Stark shift of dichloro(vinyl)borane at 20 kV/cm

Treat dichloro(vinyl)borane (SMILES C=CB(Cl)Cl), with the dihedral Cl–B–C–C near 0°, as a rigid rotor with principal axes a, b and c, ignoring nuclear spin and any torsion or inversion (whose tunnelling can average away a component of a real dipole). Its calculated dipole (B3LYP/def2-SVPD) is 1.65 D along the a axis and 1.24 D along the b axis. With no angular momentum about the field, a state is a function of the field's direction n = (x, y, z) in the frame (a, b, c). In GHz, with its rounded rotational constants, a coupling of 0.5034 per D·kV/cm and L = −i n×∇ on the unit sphere,

H = 3.67 L_x² + 2.4 L_y² + 1.45 L_z² − 16.6x − 12.5y.

Bound its lowest eigenvalue E, and how well 20 kV/cm orients the dipole. All claims are about this model, not about experiment.

Bounds, including derived ones and any figure marked "at least", are rounded outwards (lower ones down, upper ones up), and the field term's minimum is rounded down. Gaps and percentages come from the printed bounds.

The field term alone gives E ≥ −20.7801. To use the kinetic energy, take Barta's bound E ≥ min Hψ/ψ with ψ = exp(k·n). The linear part of this local energy is (3.85k_x − 16.6)x + (5.12k_y − 12.5)y, when k_z = 0, and the rest is −3.67(n×k)_x² − 2.4(n×k)_y² − 1.45(n×k)_z². Cancelling the linear part, with k ≈ (4.31, 2.44, 0), proves E ≥ −66.5, worse than before. The better choice k = (1.4, 1, 0) has

Hψ/ψ ≈ −11.21x − 7.38y − 1.45x² + 4.06xy − 2.842y² − 8.374z².

Add 8.38(x² + y² + z² − 1), which is zero, and complete the squares:

6.93(x + 0.2929y − 0.8088)² + 4.943(y − 0.4143)² + 0.006z² − 13.762.

Done in exact fractions, this gives E ≥ −13.77.

From above, k = (1.8, 1.2, 0) has |⟨n⟩| = coth 2|k| − 1/(2|k|) = 0.7692241, with |k| = 2.163331, and energy (0.7692241/2.163331)(1.925·1.8² + 2.56·1.2² − 16.6·1.8 − 12.5·1.2). Hence E ≤ −12.429.

For a convergent ladder, keep the spherical harmonics up to J, and within the rest replace the field term by its minimum, about −20.7801. That lowers H and leaves only shell J + 1 coupled; higher shells lie above 1.45(J + 2)(J + 3) − 20.7801. At J = 0 the coupled levels solve E = −16.6²/[3(−16.93 − E)] − 12.5²/[3(−15.66 − E)], the rest of shell 1 lies at −14.71, and the bound is the least of all these.

J | lower | Ritz (upper) | gap/|E| | time
0 | −23 | 0 | 184% | 5 ms
1 | −17.3 | −10.0 | 58% | 5 ms
2 | −13.00 | −12.18 | 6.6% | 6 ms
3 | −12.515 | −12.476 | 0.31% | 7 ms
4 | −12.4986 | −12.4974 | 0.0096% | 8 ms
5 | −12.498224 | −12.498204 | 0.00016% | 10 ms
6 | −12.498219 | −12.498218 | 8.0×10⁻⁶% | 9 ms

So the exponentials miss E by 10% from below and 0.55% from above, and the ladder passes them at J = 2 and J = 3. Second-order perturbation theory, −(16.6²/3.85 + 12.5²/5.12)/3 = −34.0, is too low by at least 21. Harmonic libration about the field, with quanta 7.763 and 10.90, gives half their sum less 20.7801, or −11.45, too high by at least 1.0. Taken alone, the dipole along a gives [−9.6188, −9.6187] and the dipole along b gives [−5.8899, −5.8898]; their sum is too low by at least 3.0.

E is concave in the field, and its slope against the relative field is −√(16.6² + 12.5²)⟨cos⟩, for the angle between dipole and field. At 19.8 and 20.2 kV/cm it is at least −12.33758 and −12.6591, against at most −12.49821 midway. So (−12.33758 + 12.49821)/0.01 ≤ √(16.6² + 12.5²)⟨cos⟩ ≤ (−12.49821 + 12.6591)/0.01, and for dichloro(vinyl)borane ⟨cos⟩ lies in [0.7730, 0.7743]. The last Ritz state has ⟨n⟩ = (0.645, 0.429, 0), uncertified, for a dipole along (0.799, 0.602, 0). The next eigenvalue of this H, 3.85 above E without a field, lies in [−3.408156, −3.408149] by the last row's matrices, which is 9.09006 to 9.09007 above it.

Gaps and ratios use the printed bounds unless stated. Intermediate decimals and uncertified values are each rounded from full precision. The comparisons with E use the table's best bounds, which are tighter than the worked exponentials'.